Raising a lower bound with cutting planes, one fixed square at a time: 7 electrons in 5 orbitals of ClO at 3.10 Å

ClO, with its nuclei 3.10 Å apart along z. We keep 7 electrons in 5 localized ROHF/cc-pVTZ orbitals of the doublet, and freeze the other 18. Filled in the mean field: 1 = σ(Cl–O), 2 = py(Cl), 3 = px(O). Half filled: 4 = py(O). Empty: 5 = σ*(Cl–O).

Let a_p and b_p remove an up and a down electron from orbital p, and E_pq = a_p†a_q + b_p†b_q. Then H = Σ h_pq E_pq + ½ Σ (pq|rs) (E_pq E_rs − δ_qr E_ps) is defined by these rounded integrals, with h_pq = h_qp and (pq|rs) = (qp|rs) = (rs|pq). Any others are set to zero. That can drop small repulsion integrals, apart from their mean field, which we add to h. With that and the rounding, this H is only a model of the active space. Energies are in millihartree.
h11 = −2689, h22 = −2151, h33 = −3312, h44 = −3350, h55 = −2791, h15 = 530, h24 = −12
(11|11) = 398, (11|22) = 320, (11|33) = 421, (11|44) = 426, (11|55) = 415, (22|22) = 533, (22|33) = 165, (22|44) = 165, (22|55) = 319, (33|33) = 811, (33|44) = 744, (33|55) = 471, (44|44) = 844, (44|55) = 478, (55|55) = 444
(12|12) = 14, (13|13) = 17, (14|14) = 18, (15|15) = 221, (25|25) = 15, (34|34) = 41, (35|35) = 22, (45|45) = 22
(11|15) = −47, (22|15) = 146, (22|24) = −5, (33|15) = −261, (33|24) = 6, (44|15) = −267, (44|24) = 6, (55|15) = −75
(12|25) = 14, (13|35) = −19, (14|45) = −20, (15|24) = −5

E₀ is the lowest energy of this finite-basis H for 7 electrons with total spin 1/2. ⟨H⟩ is linear in the moments γ_pq = ⟨E_pq⟩ and Γ(pq|rs) = ⟨E_pq E_rs⟩ − δ_qr γ_ps, the spin-free one- and two-electron reduced density matrices (RDMs). As H is real, we can take the state to be real, with γ_pq = γ_qp and Γ(pq|rs) = Γ(rs|pq) = Γ(qp|sr). Minimizing ⟨H⟩ over all values of the moments that meet a chosen set of necessary conditions is a semidefinite program, and gives a lower bound (the variational 2-RDM method, or bootstrap).

Our operators are the excitations E_pq, the triplet excitations M_pq = √6 b_p†a_q, the singlet pairs S_pq = b_q a_p + b_p a_q, the triplet pairs T_pq = √6 a_q a_p, the hole pairs S† and T†, and c_p = √2 a_p and c†. The square roots only clear fractions. Averaging a state over all directions of its spin leaves γ and Γ unchanged, so we always do so, for trial states too. Then γ and Γ determine the averages of our operators' products, through ⟨a_p†a_q⟩ = γ_pq/2, ⟨a_p†b_r†b_s a_q⟩ = [2Γ(pq|rs) + Γ(ps|rq)]/6 and ⟨a_p†a_r†a_s a_q⟩ = [Γ(pq|rs) − Γ(ps|rq)]/6, and the same with a and b exchanged.

The N-representability conditions that we impose are:
- Sum rules, two for the number of electrons and one for the total spin: Σ γ_pp = 7, Σ_r Γ(pq|rr) = 6γ_pq and Σ Γ(pq|qp) = −12.
- The square O†O has ⟨O†O⟩ ≥ 0 for every real combination O of the operators in a chosen basis, so that their moment matrix ⟨A†B⟩ is positive semidefinite. It has a block for each type of operator, and the constant 1 counts as type E. Complete blocks give the P (S, T), Q (S†, T†) and G (E, M) conditions.

For a cubic operator O, the three-body terms cancel in the anticommutator {O†, O} = O†O + OO†, which we take as its square. So ⟨{O†, O}⟩ ≥ 0 is one more condition on the same moments (Erdahl). Cubic operators in the basis get blocks of their own, with entries ⟨{A†, B}⟩. The blocks Ec and Ma hold the products E_pq c_r (spin 1/2) and M_pq a_r (spin 3/2), and if complete they give the T2 condition. Sc and Ta hold S_pq c_r (spin 1/2) and T_pq a_r (spin 3/2), and give T1. Not all are independent, as S_pq c_r + S_qr c_p + S_rp c_q = 0.

This H is small enough to diagonalize, so we do that first. To make a trial state, we take the main kets of the exact lowest state, and optimize and round their amplitudes. This trial state, which we don't normalize, gives an upper bound. In its kets, pq creates the singlet pair a_p†b_q† + a_q†b_p†, pp creates a_p†b_p†, and a lone p creates a_p†.
ψ = 100|11 22 45 3⟩ + 93|14 22 55 3⟩ + 49|11 22 34 5⟩ + 46|22 34 55 1⟩
Its energy is U ≈ −11927.251. The orbitals hold 1.54, 2.00, 1.00, 1.00 and 1.46 electrons. By the gap we mean U minus the lower bound, and by a gain or loss a rise or fall of the lower bound. We also use E₀ to judge our progress and decide when to stop.

We start with every linear and quadratic operator in the basis. The bound is then −11928.664.

Instead of enlarging the basis, we now add cutting planes: single conditions ⟨{O†, O}⟩ ≥ 0, in which O has up to 5 terms with fixed coefficients. The most violated cut on a few operators is the lowest eigenvector of their moment matrix at the minimizer. We also try 1 − θ times that matrix plus θ times the trial state's, which favours an O that nearly annihilates ψ. The eigenvectors are scaled and rounded to integers.

If the square averages to −v at the minimizer and to s in ψ, then moving the minimizer a fraction v/(v + s) of the way to ψ satisfies the cut. So its gain has the ceiling gap × v/(v + s). At each step we search the cubic operators for small sets that give a violated cut, and shortlist up to ten by cheap estimates that use ψ. We make their cuts for θ = 0, 0.5, 0.8 and 0.95, and discard any that the minimizer satisfies. We try the rest by solving again, and keep the best. Those that we show or work through are picked afterwards: the winner, and a random sample that favours cuts from the same set. Choices are made before rounding, and ties or very near ties are broken arbitrarily. Gains, losses and computed bounds follow from the rounded gaps, so a very small gain or loss shows as zero. Moments, matrix entries, weights and other diagnostics are each rounded from unrounded values, so they can disagree in the last digits, or show as zero when small. Numbers are computed in floating point unless they are called proved. Proved bounds are rounded outwards, and the windows between them come from the printed numbers. By the minimizer we mean the optimal moments, taken near their analytic centre if they aren't unique.

The dual solution is a certificate: it writes ⟨H⟩ as the bound plus nonnegative terms, such as weighted squares. A term's slack is its value in ψ, so the slacks add up to the gap and show where the bound, or ψ, falls short. In a tight certificate, an operator's square can therefore have a large weight only if the operator nearly annihilates ψ. A certificate's split into squares isn't unique, so squares that we quote in different places can come from different splits.

Step 1. The gap is 1.413. We try 11 cuts, and show 4.
Terms with most slack, taking at most one from each block: the square of M11 + 0.56 M15 − 0.39 M51 + 0.37 M24 + … with weight 2.0 has 0.56; the square of E22 + 0.61 E11 + 0.6 E15 − 3.18 + … with weight 261 has 0.35; the square of S35† − 0.96 S13† with weight 21 has 0.19.
The minimizer has Γ(11|11) = 1.21 (1.07 in ψ) and γ11 = 1.43 (1.54 in ψ). For A = M11a4 and B = M33a4,
⟨{A†, A}⟩ = 3γ11 − 3Γ(11|11) − Γ(11|44) − 2Γ(14|41) = −0.279
⟨{A†, B}⟩ = −Γ(11|33) − 2Γ(13|31) = −0.39, ⟨{B†, B}⟩ = 3γ33 − 3Γ(33|33) − Γ(33|44) − 2Γ(34|43) = 1.95
In ψ, these entries are 0.454; −0.92, 4.00.
θ | O | ⟨{O†, O}⟩ | in ψ | ceiling | gain
0 | 4A + B | −5.6 | 3.9 | 0.83 | 0.407
0.95 | 13 E14c2 − 12 E54c2 | −8.1 | <0.01 | 1.41 | 0.029
0.5 | 2 M11a5 + M33a5 + M41a4 | −0.66 | 1.9 | 0.36 | 0.066
0.5 | 5 M11a5 + 2 M41a4 − 2 M51a5 + M33a5 | −6.8 | 4.7 | 0.84 | 0.228
We keep the square of 4 M11a4 + M33a4.

Step 2. The gap is 1.006. We try 14 cuts, and show 5.
Terms with most slack: the square of M11a4 + 0.25 M33a4 with weight 1.7 has 0.43; the square of M11 + 0.9 M24 + 0.61 M15 − 0.48 M51 + … with weight 0.67 has 0.16; the square of S35† − 0.98 S13† with weight 20 has 0.11.
The minimizer has Γ(11|11) = 1.14 (1.07 in ψ) and Γ(11|33) = 1.80 (1.54 in ψ). For A = M11a4, B = M33a4 and C = M51a4,
⟨{A†, A}⟩ = 3γ11 − 3Γ(11|11) − Γ(11|44) − 2Γ(14|41) = 0.293
⟨{A†, B}⟩ = −Γ(11|33) − 2Γ(13|31) = −0.967, ⟨{B†, B}⟩ = 3γ33 − 3Γ(33|33) − Γ(33|44) − 2Γ(34|43) = 3.05
⟨{A†, C}⟩ = 3γ15 − 3Γ(11|15) − Γ(14|45) − 2Γ(15|44) = 0.164, ⟨{B†, C}⟩ = −2Γ(13|35) − Γ(15|33) = −0.92, ⟨{C†, C}⟩ = 3γ55 + Γ(11|44) − 2Γ(11|55) − Γ(14|41) − Γ(15|51) − 2Γ(44|55) − Γ(45|54) = 1.15
In ψ, these entries are 0.45; −0.92, 4.00; 0.24, −0.98, 0.48.
θ | O | ⟨{O†, O}⟩ | in ψ | ceiling | gain
0 | 8A + 3B + C | −2.0 | 19 | 0.096 | 0.028
0.5 | 6A + 2B + C | −1.0 | 10 | 0.091 | 0.043
0.5 | 6 M11a3 − 3 M53a5 − 2 M43a4 | −1.9 | 2.5 | 0.43 | 0.024
0.5 | 7 M11a4 − 4 M54a5 + 3 M33a4 + M51a4 | −7.2 | 2.6 | 0.74 | 0.175
0 | 5 M11a4 + 2 M33a4 − 2 M54a5 | −3.3 | 2.6 | 0.56 | 0.138
We keep the square of 7 M11a4 − 4 M54a5 + 3 M33a4 + M51a4.

Step 3. The gap is 0.831. We try 12 cuts, and show 5.
Slack in each block or other part of the certificate, leaving out any that rounds to zero: E 0.06, M 0.07, S† 0.18, T† 0.14, cuts 0.38.
The minimizer has Γ(15|51) = −0.87 (−1.00 in ψ; coefficient 221 in ⟨H⟩, counting every term with this moment) and Γ(11|11) = 1.11 (1.07 in ψ). For A = M11a4, B = M33a4 and C = M54a5,
⟨{A†, A}⟩ = 3γ11 − 3Γ(11|11) − Γ(11|44) − 2Γ(14|41) = 0.1783
⟨{A†, B}⟩ = −Γ(11|33) − 2Γ(13|31) = −0.7848, ⟨{B†, B}⟩ = 3γ33 − 3Γ(33|33) − Γ(33|44) − 2Γ(34|43) = 3.425
⟨{A†, C}⟩ = Γ(11|55) + 2Γ(15|51) = −0.013, ⟨{B†, C}⟩ = Γ(33|55) + 2Γ(35|53) = 0.5444, ⟨{C†, C}⟩ = 3γ55 − Γ(44|55) − 2Γ(45|54) − 3Γ(55|55) = 0.5264
In ψ, these entries are 0.454; −0.918, 4.00; 0, 1.051, 0.51.
θ | O | ⟨{O†, O}⟩ | in ψ | ceiling | gain
0 | 4A + B − C | −0.46 | 2.3 | 0.139 | 0.027
0.5 | 6A − 3C + 2B | −0.044 | 2.3 | 0.016 | 0.000
0.95 | E14c4 | −0.024 | 0 | 0.83 | 0.014
0 | 6 M11a4 − 2 M14a5 + 2 M33a4 − 2 M54a5 + M11a2 | −3.4 | 7.2 | 0.267 | 0.069
0 | 3 M11a4 − M14a5 + M33a4 − M54a5 | −0.67 | 1.4 | 0.269 | 0.051
We keep the square of 6 M11a4 − 2 M14a5 + 2 M33a4 − 2 M54a5 + M11a2.

Step 4. The gap is 0.762. We try 12 cuts, and show 5.
The minimizer has Γ(22|33) = 2.35 (2.00 in ψ). For A = M21a3 and B = M23a5,
⟨{A†, A}⟩ = 3γ22 − 2Γ(11|22) + Γ(11|33) − Γ(12|21) − Γ(13|31) − 2Γ(22|33) − Γ(23|32) = 0.1444
⟨{A†, B}⟩ = Γ(12|25) + Γ(13|35) + 2Γ(15|22) − Γ(15|33) = −0.24635, ⟨{B†, B}⟩ = 3γ22 − 2Γ(22|33) − 2Γ(22|55) − Γ(23|32) − Γ(25|52) + Γ(33|55) − Γ(35|53) = 0.3864
In ψ, these entries are 0.2369; −0.2570, 0.279.
θ | O | ⟨{O†, O}⟩ | in ψ | ceiling | gain
0 | 3A + 2B | −0.11 | 0.16 | 0.31 | 0.000
0.5 | 4A + 3B | −0.12 | 0.13 | 0.37 | 0.000
0.5 | 15 M22a4 + 4 M11a4 + M33a4 | −0.41 | 3.9 | 0.072 | 0.000
0 | 3 M11a4 + 3 M22a4 + M33a4 − M54a5 | −1.6 | 1.0 | 0.47 | 0.036
0.5 | 7 M22a5 + 5 M11a5 − 3 M51a5 + M33a5 + M41a4 | −2.2 | 1.5 | 0.45 | 0.008
We keep the square of 3 M11a4 + 3 M22a4 + M33a4 − M54a5.

Step 5. The gap is 0.726. We try 12 cuts, and show 5.
The minimizer has Γ(22|33) = 2.32 (2.00 in ψ). For A = M21a3, B = M23a5 and C = M41a3,
⟨{A†, A}⟩ = 3γ22 − 2Γ(11|22) + Γ(11|33) − Γ(12|21) − Γ(13|31) − 2Γ(22|33) − Γ(23|32) = 0.0858
⟨{A†, B}⟩ = Γ(12|25) + Γ(13|35) + 2Γ(15|22) − Γ(15|33) = −0.1791, ⟨{B†, B}⟩ = 3γ22 − 2Γ(22|33) − 2Γ(22|55) − Γ(23|32) − Γ(25|52) + Γ(33|55) − Γ(35|53) = 0.339
⟨{A†, C}⟩ = 3γ24 − 2Γ(11|24) − Γ(12|41) − Γ(23|34) − 2Γ(24|33) = −0.136, ⟨{B†, C}⟩ = Γ(14|25) + 2Γ(15|24) = 0.117, ⟨{C†, C}⟩ = 3γ44 + Γ(11|33) − 2Γ(11|44) − Γ(13|31) − Γ(14|41) − 2Γ(33|44) − Γ(34|43) = 1.00
In ψ, these entries are 0.2369; −0.25704, 0.279; 0, 0, 1.07.
θ | O | ⟨{O†, O}⟩ | in ψ | ceiling | gain
0 | 10A + 5B + C | −1.4 | 6.0 | 0.137 | 0.003
0.5 | 23A + 16B + C | −1.2 | 8.6 | 0.089 | 0.000
0 | 40 E24c4 − 3 E11c4 − 3 E51c4 + 2 E33c4 | −2.8 | 12 | 0.137 | 0.002
0 | 9 M11a4 + 4 M33a4 − 3 M14a5 − 3 M54a5 | −4.6 | 12 | 0.201 | 0.038
0 | 2 M21a3 + M23a5 | −0.034 | 0.20 | 0.105 | 0.002
We keep the square of 9 M11a4 + 4 M33a4 − 3 M14a5 − 3 M54a5.

Step 6. The gap is 0.688. We try 10 cuts, and show 6.
Terms with most slack: the square of M11a4 + 0.44 M33a4 − 0.33 M14a5 − 0.33 M54a5 with weight 1.3 has 0.20; the square of M11a4 + M22a4 + 0.33 M33a4 − 0.33 M54a5 with weight 1.2 has 0.13; the square of T13† + 0.5 T35† with weight 1.9 has 0.09.
The minimizer has Γ(44|55) = 1.37 (1.46 in ψ) and γ44 = 1.030 (1.000 in ψ). For A = S44c5 and B = S25c4,
⟨{A†, A}⟩ = 8 − 8γ44 − 4γ55 + 4Γ(44|44) + 4Γ(44|55) = −0.0434
⟨{A†, B}⟩ = 2γ24 − 2Γ(24|44) − 2Γ(24|55) − 2Γ(25|54) = 0.149, ⟨{B†, B}⟩ = 4 − 2γ22 − 2γ44 − 2γ55 + Γ(22|44) + 2Γ(22|55) + 2Γ(25|52) + Γ(44|55) = 1.37
In ψ, these entries are 0; 0, 1.46.
θ | O | ⟨{O†, O}⟩ | in ψ | ceiling | gain
0 | 7A − B | −2.8 | 1.5 | 0.45 | 0.008
0.5 | 12A − B | −8.5 | 1.5 | 0.58 | 0.008
0.8 | A | −0.043 | 0 | 0.69 | 0.004
0 | 12 M11a4 − 6 M54a5 + 5 M33a4 − 3 M14a5 + 2 M51a4 | −5.1 | 11 | 0.218 | 0.032
0 | 10 M11a4 − 5 M54a5 + 4 M33a4 − 3 M14a5 | −2.6 | 9.4 | 0.149 | 0.016
0.5 | 13 S44c5 + S12c4 | −10 | 1.5 | 0.60 | 0.007
We keep the square of 12 M11a4 − 6 M54a5 + 5 M33a4 − 3 M14a5 + 2 M51a4.

Step 7. The gap is 0.656. We try 8 cuts, and show 6.
The minimizer has Γ(15|51) = −0.86 (−1.00 in ψ; coefficient 221 in ⟨H⟩) and Γ(33|33) = 0.29 (0.00 in ψ). For A = M11a4, B = M33a4, C = M54a5, D = M14a5 and F = M51a4,
⟨{A†, A}⟩ = 3γ11 − 3Γ(11|11) − Γ(11|44) − 2Γ(14|41) = 0.415
⟨{A†, B}⟩ = −Γ(11|33) − 2Γ(13|31) = −1.001, ⟨{B†, B}⟩ = 3γ33 − 3Γ(33|33) − Γ(33|44) − 2Γ(34|43) = 3.396
⟨{A†, C}⟩ = Γ(11|55) + 2Γ(15|51) = −0.016, ⟨{B†, C}⟩ = Γ(33|55) + 2Γ(35|53) = 0.844, ⟨{C†, C}⟩ = 3γ55 − Γ(44|55) − 2Γ(45|54) − 3Γ(55|55) = 0.738
⟨{A†, D}⟩ = 3Γ(11|15) + Γ(14|45) − Γ(15|44) = −0.176, ⟨{B†, D}⟩ = 2Γ(13|35) + Γ(15|33) = 0.949, ⟨{C†, D}⟩ = 3γ15 − Γ(14|45) − 2Γ(15|44) − 3Γ(15|55) = 0.121, ⟨{D†, D}⟩ = 3γ11 − 2Γ(11|44) − 2Γ(11|55) − Γ(14|41) − Γ(15|51) + Γ(44|55) − Γ(45|54) = 0.89
⟨{A†, F}⟩ = 3γ15 − 3Γ(11|15) − Γ(14|45) − 2Γ(15|44) = 0.175, ⟨{B†, F}⟩ = −2Γ(13|35) − Γ(15|33) = −0.949, ⟨{C†, F}⟩ = Γ(14|45) − Γ(15|44) + 3Γ(15|55) = −0.122, ⟨{D†, F}⟩ = 3Γ(15|15) = −0.37, ⟨{F†, F}⟩ = 3γ55 + Γ(11|44) − 2Γ(11|55) − Γ(14|41) − Γ(15|51) − 2Γ(44|55) − Γ(45|54) = 0.98
In ψ, these entries are 0.454; −0.9175, 4.000; 0, 1.051, 0.515; −0.242, 0.982, 0.242, 0.48; 0.242, −0.982, −0.242, 0, 0.48.
θ | O | ⟨{O†, O}⟩ | in ψ | ceiling | gain
0 | 6A + 3B − 3C − D + F | −1.6 | 2.9 | 0.233 | 0.015
0.5 | 9A − 6C + 5B − 2D + 2F | −3.0 | 3.3 | 0.31 | 0.010
0 | 11 M11a3 + 7 M22a3 − 3 M43a4 − 3 M53a5 − M23a4 | −3.8 | 19 | 0.109 | 0.006
0 | 4 M11a4 + 2 M33a4 − 2 M54a5 − M14a5 | −0.36 | 1.7 | 0.115 | 0.007
0 | 9 M21a3 + 4 M23a5 + M41a3 | −1.9 | 6.2 | 0.154 | 0.015
0 | 9 M21a3 + 4 M23a5 + M43a5 | −1.8 | 6.1 | 0.149 | 0.013
We keep the square of 6 M11a4 + 3 M33a4 − 3 M54a5 − M14a5 + M51a4.

Step 8. The gap is 0.641. We try 14 cuts, and show 6.
The minimizer has Γ(11|44) = 1.62 (1.54 in ψ). For A = E14c4 and B = E14c2,
⟨{A†, A}⟩ = γ11 − Γ(11|44) + Γ(44|44) = −0.0227
⟨{A†, B}⟩ = −Γ(11|24) − Γ(12|41) + Γ(24|44) = −0.077, ⟨{B†, B}⟩ = 2γ11 − Γ(11|22) + 2Γ(14|41) + Γ(22|44) = 1.30
In ψ, these entries are 0; 0, 1.40.
θ | O | ⟨{O†, O}⟩ | in ψ | ceiling | gain
0 | 11A + B | −3.1 | 1.4 | 0.44 | 0.057
0.5 | 19A + B | −10 | 1.4 | 0.56 | 0.063
0.8 | A | −0.023 | 0 | 0.64 | 0.043
0.5 | 14 M22a4 + 11 M11a4 − 8 M54a5 + 5 M33a4 − 2 M14a5 | −3.7 | 3.5 | 0.33 | 0.024
0.5 | 18 M22a4 + 12 M11a4 − 9 M54a5 + 5 M33a4 | −0.81 | 2.4 | 0.162 | 0.001
0.8 | 26 S44c5 + S12c4 | −29 | 1.5 | 0.61 | 0.009
We keep the square of 19 E14c4 + E14c2.

Step 9. The gap is 0.578. We try 15 cuts, and show 5.
Slack by part: E 0.02, M 0.02, S† 0.15, T† 0.02, cuts 0.37.
The minimizer has γ55 = 1.41 (1.46 in ψ) and γ15 = −0.45 (−0.50 in ψ; coefficient 1060 in ⟨H⟩). For A = E54c4, B = E14c4 and C = E14c2,
⟨{A†, A}⟩ = γ55 + Γ(44|44) − Γ(44|55) = 0.0030
⟨{A†, B}⟩ = γ15 − Γ(15|44) = −0.0035, ⟨{B†, B}⟩ = γ11 − Γ(11|44) + Γ(44|44) = 0.0054
⟨{A†, C}⟩ = −Γ(12|45) − Γ(15|42) = 0.104, ⟨{B†, C}⟩ = −Γ(11|24) − Γ(12|41) + Γ(24|44) = −0.089, ⟨{C†, C}⟩ = 2γ11 − Γ(11|22) + 2Γ(14|41) + Γ(22|44) = 1.41
In ψ, these entries are 0; 0, 0; 0, 0, 1.40.
θ | O | ⟨{O†, O}⟩ | in ψ | ceiling | gain
0 | 9A − 5B − C | −0.66 | 1.4 | 0.185 | 0.001
0.5 | 23A − C + B | −1.8 | 1.4 | 0.33 | 0.000
0 | 9 E54c4 − 5 E14c4 − E54c2 | −0.66 | 1.6 | 0.169 | 0.001
0 | 9 M11a4 + 8 M22a4 − 5 M54a5 + 4 M33a4 + 2 M51a4 | −2.5 | 5.3 | 0.185 | 0.028
0 | 9 M22a4 + 8 M11a4 − 4 M54a5 + 3 M33a4 | −1.2 | 4.0 | 0.133 | 0.012
We keep the square of 9 M11a4 + 8 M22a4 − 5 M54a5 + 4 M33a4 + 2 M51a4.

Step 10. The gap is 0.550. We try 8 cuts, and show 5.
The minimizer has Γ(13|31) = −0.23 (−0.31 in ψ; coefficient 17 in ⟨H⟩) and Γ(15|51) = −0.94 (−1.00 in ψ; coefficient 221 in ⟨H⟩). For A = M11a3, B = M43a4 and C = M53a5,
⟨{A†, A}⟩ = 3γ11 − 3Γ(11|11) − Γ(11|33) − 2Γ(13|31) = 0.238
⟨{A†, B}⟩ = Γ(11|44) + 2Γ(14|41) = 0.896, ⟨{B†, B}⟩ = 3γ44 − Γ(33|44) − 2Γ(34|43) − 3Γ(44|44) = 3.75
⟨{A†, C}⟩ = Γ(11|55) + 2Γ(15|51) = −0.011, ⟨{B†, C}⟩ = −Γ(44|55) − 2Γ(45|54) = −1.03, ⟨{C†, C}⟩ = 3γ55 − Γ(33|55) − 2Γ(35|53) − 3Γ(55|55) = 0.85
In ψ, these entries are 0.474; 0.937, 4.00; 0, −1.094, 0.56.
θ | O | ⟨{O†, O}⟩ | in ψ | ceiling | gain
0 | 3A − B − C | −0.63 | 1.0 | 0.213 | 0.006
0.5 | 5A − 3C − 2B | −1.4 | 1.0 | 0.32 | 0.004
0.8 | 17 E35c5 + 15 E35c1 + 14 E31c5 + 12 E31c1 | −8.8 | 0.87 | 0.50 | 0.009
0 | 6 M11a4 + 3 M33a4 − 3 M54a5 − 2 M14a5 + M51a4 | −0.53 | 2.8 | 0.088 | 0.016
0 | 10 M22a4 + 8 M11a4 − 4 M54a5 + 3 M33a4 | −0.32 | 4.0 | 0.041 | 0.001
We keep the square of 6 M11a4 + 3 M33a4 − 3 M54a5 − 2 M14a5 + M51a4.

Step 11. The gap is 0.534. We try 12 cuts, and show 7.
The minimizer has Γ(11|55) = 1.71 (2.00 in ψ). For A = S55c1 and B = S11c5,
⟨{A†, A}⟩ = 8 − 4γ11 − 8γ55 + 4Γ(11|55) + 4Γ(55|55) = 1.46412
⟨{A†, B}⟩ = 4γ15 − 4Γ(11|15) − 4Γ(15|55) = 1.66788, ⟨{B†, B}⟩ = 8 − 8γ11 − 4γ55 + 4Γ(11|11) + 4Γ(11|55) = 1.8694
In ψ, these entries are 1.855; 1.9947, 2.145.
θ | O | ⟨{O†, O}⟩ | in ψ | ceiling | gain
0 | 8A − 7B | −1.5 | 0.42 | 0.42 | 0.001
0.5 | 10A − 9B | −2.4 | 0.20 | 0.49 | 0.001
0.8 | 12A − 11B | −3.3 | 0.06 | 0.52 | 0.001
0.95 | 13A − 12B | −3.7 | 0.03 | 0.53 | 0.001
0.5 | 8 E35c5 + 7 E35c1 + 6 E31c5 + 5 E31c1 | −2.4 | 0.72 | 0.41 | 0.015
0.5 | 5 M11a3 − 3 M53a5 − 2 M43a4 | −1.1 | 1.0 | 0.280 | 0.006
0 | 12 M11a4 − 6 M54a5 + 5 M33a4 − 3 M14a5 | −1.9 | 12 | 0.073 | 0.003
We keep the square of 8 E35c5 + 7 E35c1 + 6 E31c5 + 5 E31c1.

Steps 12 to 15, showing only what we keep:
step | gap | θ | O | ⟨{O†, O}⟩ | in ψ | ceiling | gain
12 | 0.519 | 0 | 14 E35c5 + 13 E35c1 + 11 E31c5 + 10 E31c1 | −1.6 | 3.6 | 0.160 | 0.005
13 | 0.514 | 0 | 19 M11a4 − 10 M54a5 + 9 M33a4 − 4 M14a5 + 3 M51a4 | −2.9 | 23 | 0.058 | 0.006
14 | 0.508 | 0 | 15 M22a4 + 13 M11a4 − 7 M54a5 + 6 M33a4 − 3 M14a5 | −2.2 | 13 | 0.074 | 0.005
15 | 0.503 | 0 | 14 M11a4 − 8 M54a5 + 7 M33a4 − 4 M14a5 + 4 M51a4 | −1.8 | 11 | 0.071 | 0.006

With 15 cuts, the bound is −11927.748 and the gap is 0.497. We stop here, because our limited search finds no candidate that gains much, though a wider one might. These are the cuts' weights in the final certificate, and what each is now worth:
step | gain when added | weight now | loss if removed now
1 | 0.407 | 0 | 0.000
2 | 0.175 | 0 | 0.000
3 | 0.069 | 0 | 0.000
4 | 0.036 | 0 | 0.000
5 | 0.038 | 0 | 0.000
6 | 0.032 | 0 | 0.000
7 | 0.015 | 0 | 0.000
8 | 0.063 | 0.0079 | 0.060
9 | 0.028 | 0.003 | 0.000
10 | 0.016 | 0 | 0.000
11 | 0.015 | 0 | 0.000
12 | 0.005 | 0.0022 | 0.001
13 | 0.006 | 0.0037 | 0.009
14 | 0.005 | 0.012 | 0.011
15 | 0.006 | 0.0044 | 0.006
Putting the cuts' terms into the basis instead (13 more operators), so that the solver can choose the coefficients, leaves a gap of 0.396.

For comparison, we can always take the most violated cut that we find, with θ = 0. To offset the factors √6, we divide the violations in blocks Ma and Ta by 1.5 before comparing them. That gives these cuts and gaps: 4 M11a4 + M33a4 → 1.006; 4 M11a4 + 2 M33a4 − 2 M54a5 + M51a4 → 0.882; 6 S44c5 − S25c4 → 0.868; 6 M11a4 + 3 M22a4 + 2 M33a4 − 2 M54a5 − M14a5 → 0.677; 3 M11a3 − M43a4 − M53a5 → 0.671; 4 M11a4 + 2 M33a4 − 2 M54a5 − M14a5 + M51a4 → 0.645; 12 E14c4 + E14c2 → 0.624; 11 M11a3 + 6 M22a3 − 4 M53a5 − 3 M43a4 → 0.607; 7 M11a4 + 6 M22a4 − 4 M54a5 + 3 M33a4 − M14a5 → 0.537; 7 S55c1 − 6 S11c5 → 0.536. After as many cuts, the search above had 0.534.

Completing every cubic block would leave a gap of 0.034.

The sum-of-squares certificate for the conditions that we chose, rounded to rational numbers and verified in exact arithmetic, proves E₀ ≥ −11927.748.

With the trial state, we have proved −11927.748 ≤ E₀ ≤ −11927.250, a window of 0.498. Our earlier diagonalization gave E₀ ≈ −11927.258, so the lower bound is off by 0.490 and the upper by 0.008.